Where are the electrons of Au³⁷⁺?

Au³⁷⁺ (molybdenum-like gold) has 42 electrons and a fixed nucleus, with H = Σᵢ(−½∇ᵢ² − 79/rᵢ) + W (continuum, nonrelativistic, atomic units), where W sums 1/rᵢⱼ over 861 pairs. Let n count the electrons within R of the nucleus. Bound ⟨n⟩ in an exact ground state, of energy E, for R = 0.026, 0.089, 0.27 and 0.6 bohr.

Bounds are rounded outwards (lower ones down, upper ones up). The gap and percentages come from the printed numbers.

The Hartree–Fock determinant [Kr] 4d⁶ ⁵D gives E ≤ −17064. So for any number t, a lower bound L on H + tn gives, in the ground state, t⟨n⟩ ≥ L − E ≥ L + 17064. Smearing the 42 electrons to Gaussians of width s lowers their repulsion, and their difference from a screening charge (charges q shaped like exp(−r²/a²)) has a positive Coulomb energy. Dropping that square gives Onsager's inequality W ≥ Σᵢu(rᵢ) − D, with u(r) = maxₛ[Σq erf(r/√(a² + s²))/r − 1/(√(2π)s)] and D = ΣΣqq′/√(π(a² + a′²)). That leaves independent electrons, whose lowest levels we add up. At t = 0, (q, a) = (1.6, 0.018), (5.5, 0.051), (16.5, 0.13), (18.4, 0.34) gives D ≤ 4040.81 (the unrounded sum of self-energies near 56.7, 237, 835, 397 and cross terms near 184, 227, 97.6, 733, 332, 941). At a few radii, with one term for each Gaussian and the smeared electron's self-energy last, adding the terms as rounded:

r | best s | u(r) | screened charge 79 − ru
0.01 | 0.013 | 76 + 117 + 142 + 61 − 31 = 365 | 75.4
0.02 | 0.015 | 62 + 111 + 141 + 61 − 27 = 348 | 72.0
0.05 | 0.024 | 31.4 + 86.9 + 134.4 + 60.5 − 16.6 = 296.6 | 64.2
0.1 | 0.039 | 16.0 + 53.5 + 115.9 + 59.0 − 10.2 = 234.2 | 55.6
0.2 | 0.067 | 8.0 + 27.5 + 78.1 + 53.9 − 6.0 = 161.5 | 46.7
0.5 | 0.17 | 3.20 + 11.00 + 32.97 + 34.49 − 2.35 = 79.31 | 39.3
1 | 0.41 | 1.60 + 5.50 + 16.48 + 18.25 − 0.97 = 40.86 | 38.1

Lower bounds on the filled levels of −½∇² − 79/r + u are 1s² −2771.00, 2s² −516.93, 2p⁶ −500.96, 3s² −167.02, 3p⁶ −159.36, 3d¹⁰ −144.77, 4s² −74.53, 4p⁶ −71.09, 4d⁶ −64.80, so E ≥ −13283.92 − 4040.81 ≥ −17325. That gap, 261 or 1.5% of the upper bound's size, gets divided by t, so t can't be small, while a large t distorts the atom.

The term tn is a barrier of radius R for t > 0, which bounds the count from below, and a well for t < 0, which bounds it from above. The screening is refitted each time. The table has the best t tried from a round series, and, if that gives information, a smaller and a larger one.

R | t | L | count
0.026 | 700 | −15965 | ≥ 1.5
0.026 | 1500 | −14602 | ≥ 1.6
0.026 | 3000 | −12757 | ≥ 1.4
0.026 | −500 | −18400 | ≤ 2.7
0.026 | −1000 | −19575 | ≤ 2.6
0.026 | −2000 | −22332 | ≤ 2.7
0.089 | 150 | −15890 | ≥ 7.8
0.089 | 300 | −14623 | ≥ 8.1
0.089 | 700 | −12428 | ≥ 6.6
0.089 | −100 | −18380 | ≤ 13.2
0.089 | −200 | −19527 | ≤ 12.4
0.089 | −500 | −23670 | ≤ 13.3
0.27 | 50 | −15951 | ≥ 22.2
0.27 | 100 | −14690 | ≥ 23.7
0.27 | 200 | −13044 | ≥ 20.1
0.27 | −30 | −18188 | ≤ 37.5
0.27 | −70 | −19480 | ≤ 34.6
0.27 | −150 | −22526 | ≤ 36.5
0.6 | 20 | −16514 | ≥ 27.5
0.6 | 50 | −15436 | ≥ 32.5
0.6 | 100 | −13976 | ≥ 30.8
0.6 | −700 | −46669 | ≤ 42.3 (no information)

For the barrier of height 300 and radius 0.089, (q, a) = (1.6, 0.019), (4.3, 0.054), (17.5, 0.15), (18.4, 0.36) gives D ≤ 3526.27 and, per electron, the lower bounds 1s² −2514.87, 2s² −380.08, 2p⁶ −328.05, 3s² −143.14, 3d¹⁰ −136.03, 3p⁶ −133.33, 4s² −67.89, 4p⁶ −64.43, 4d⁶ −61.48, so H + tn ≥ −11096.00 − 3526.27 ≥ −14623. Hence ⟨n⟩ ≥ (−14623 + 17064)/300 ≥ 8.1. Keeping the screening of t = 0 would give only 7.9.

For the well of depth 200 and radius 0.089, (q, a) = (1.4, 0.017), (7.1, 0.051), (15.2, 0.12), (18, 0.31) gives D ≤ 4445.42 and, per electron, the lower bounds 1s² −2941.59, 2p⁶ −644.97, 2s² −639.21, 3s² −176.62, 3p⁶ −167.96, 3d¹⁰ −166.61, 4s² −77.16, 4p⁶ −73.62, 4d⁶ −71.10, so H + tn ≥ −15081.16 − 4445.42 ≥ −19527. Hence ⟨n⟩ ≤ (−19527 + 17064)/(−200) ≤ 12.4.

Taking the best rows, and that the count lies between 0 and 42:

R | subshells with ⟨r⟩ < R | determinant's count | certified count | enclosed charge 79 − ⟨n⟩
0.026 | 1s | 2.0 | 1.6 to 2.6 | 76.4 to 77.4
0.089 | 1s 2s 2p | 10.0 | 8.1 to 12.4 | 66.6 to 70.9
0.27 | 1s 2s 2p 3s 3p 3d | 28.0 | 23.7 to 34.6 | 44.4 to 55.3
0.6 | 1s 2s 2p 3s 3p 3d 4s 4p 4d | 41.0 | 32.5 to 42.0 | 37.0 to 46.5

The intervals span 50%, 43%, 39% and 23% of the determinant's counts. On average at most 9.5 electrons lie beyond 0.6 bohr.